Bounds from concavity in the t–J model on the comb at n = 1/3

Spin-½ electrons move on an infinite one-dimensional lattice with sites A and B in each cell, and the operators c are projected so that no site is doubly occupied. Each cell's bonds, with the far end's cell offset in brackets, are of two types:
  α (backbone): A–A(1), with t = 1, J = 1.5
  β (teeth): A–B, with t = 2, J = 6
Coordination numbers are 3 for A, and 1 for B.

  H = Σ_bonds [−t T_ij + J(S_i·S_j − (1/4) n_i n_j)],

with T_ij = Σ_σ (c†_iσ c_jσ + h.c.), n_i = n_i↑ + n_i↓ and S_i the spin at i. There are n = 1/3 electrons per site, or 2/3 per cell, and e is the ground-state energy per site. Let x = 2 be the hopping on the β bonds. What do energy bounds at other values of x prove about w = ⟨∂H/∂x⟩ per site, in any ground state at x = 2?

Bounds on e and w are rounded outwards (lower ones down, upper ones up). Gaps come from the printed numbers.

Here w = −0.5⟨T_ij on β bonds⟩, averaged over equivalent terms. The ground state at x = 2 is a trial state at any other x, so e(x) ≤ e(2) + (x − 2)w. A lower bound at a larger x therefore limits w from below, and one at a smaller x from above.

Lower bounds come from Anderson's argument. In a symmetry-averaged state equivalent terms have equal means, so one cell of H − μ Σ n_i has the same mean as any cluster operator h with the same total coefficient for each type of term. That mean is at least the lowest level of h over all particle numbers. The coefficients are optimized on the sites A0 B0 A1 B1 A2, and then on A0 A1 B1 A2 B2 A3 B3 A4 B4 A5, there with T_ij and S_i·S_j allowed on further pairs, in 6 s a point. Sites are named by position, so B1 is site B of cell 1. Upper bounds are from matrix-product states of bond dimension up to 56. The gap between the two is given relative to the energy that the upper bound gains over uncorrelated sites, filled at random.

At x = 2, with sites numbered from 1 as listed, the coefficients on five sites, at μ = −3.44, round to
  h = −0.64 T_13 − 0.36 T_35 − 0.52 T_12 − 1.48 T_34 + 0.92 S_1·S_3 + 0.58 S_3·S_5 + 2.39 S_1·S_2 + 3.61 S_3·S_4 − 0.42 n_1 n_3 + 0.045 n_3 n_5 + 0.06 n_1 n_2 − 1.56 n_3 n_4 + 1.07 n_1 + 2.21 n_3 + 0.16 n_5 + 0.95 n_2 + 2.49 n_4.
With 0, 1, 2, … electrons the lowest levels are about 0.000, −0.0002, 0.003, 0.13, 0.17, 0.46. The proved minimum gives e ≥ [−0.0002 − 3.44 × 2/3]/2 ≥ −1.1468. A separate certificate, not shown, has less rounded coefficients, and its own minimum over all particle numbers gives −1.1456.

At x = 4, the coefficients on five sites, at μ = −4.55, round to
  h = −0.77 T_13 − 0.23 T_35 − 2.11 T_12 − 1.89 T_34 + 0.95 S_1·S_3 + 0.55 S_3·S_5 + 3.2 S_1·S_2 + 2.8 S_3·S_4 − 0.46 n_1 n_3 + 0.085 n_3 n_5 − 1.02 n_1 n_2 − 0.48 n_3 n_4 + 2.2 n_1 + 2.15 n_3 + 0.2 n_5 + 2.46 n_2 + 2.09 n_4.
The levels are about 0.00, −0.244, −0.244, 0.09, 1.12, 2.67. The proved minimum gives e ≥ [−0.2445 − 4.55 × 2/3]/2 ≥ −1.6390. A separate certificate with less rounded coefficients gives −1.6389.

The table's other lower bounds, including all those on 10 sites, come from separate certificates that are not shown. Unless stated otherwise, what follows uses the better lower bound in each row.
x | lower bound, 5 sites | lower bound, 10 sites | upper bound | uncorrelated sites | gap
0 | −1.0694 | −1.0689 | – | – | –
0.5 | −1.0694 | −1.0689 | – | – | –
1 | −1.0765 | −1.0689 | −1.0644 | −0.1042 | 0.47%
1.5 | −1.0989 | −1.0774 | – | – | –
2 | −1.1456 | −1.1112 | −1.1031 | −0.1042 | 0.81%
3 | −1.3497 | −1.3016 | – | – | –
4 | −1.6389 | −1.5929 | −1.5772 | −0.1042 | 1.1%
6 | −2.2738 | −2.2335 | – | – | –
8 | −2.9276 | −2.8901 | – | – | –

The chords from x = 2 are:
  to 0: w ≤ (−1.1031 + 1.0689)/2 ≤ −0.017
  to 0.5: w ≤ (−1.1031 + 1.0689)/1.5 ≤ −0.022
  to 1: w ≤ (−1.1031 + 1.0689) ≤ −0.034
  to 1.5: w ≤ (−1.1031 + 1.0774)/0.5 ≤ −0.051
  to 3: w ≥ (−1.3016 + 1.1031) ≥ −0.199
  to 4: w ≥ (−1.5929 + 1.1031)/2 ≥ −0.245
  to 6: w ≥ (−2.2335 + 1.1031)/4 ≥ −0.283
  to 8: w ≥ (−2.8901 + 1.1031)/6 ≥ −0.298
So −0.199 ≤ w ≤ −0.051, from x = 3 and 1.5. The trial state has −0.088 (uncertified). With five sites the range is −0.247 to −0.026.

At x = 1 the best chords go to 1.5 and 0: w ≥ (−1.0774 + 1.0644)/0.5 ≥ −0.026 and w ≤ (−1.0644 + 1.0689) ≤ 0.005, against −0.003 in the trial state.
At x = 4 the best chords go to 6 and 3: w ≥ (−2.2335 + 1.5772)/2 ≥ −0.329 and w ≤ (−1.5772 + 1.3016) ≤ −0.275, against −0.310 in the trial state.
Thus w falls by at least 0.249 from x = 1 to 4. Concavity also fills in the table: e(2.5) is at least the average of −1.1112 and −1.3016, so at least −1.2064, and at most −1.1031 + 0.5 × (−0.051) ≤ −1.1286.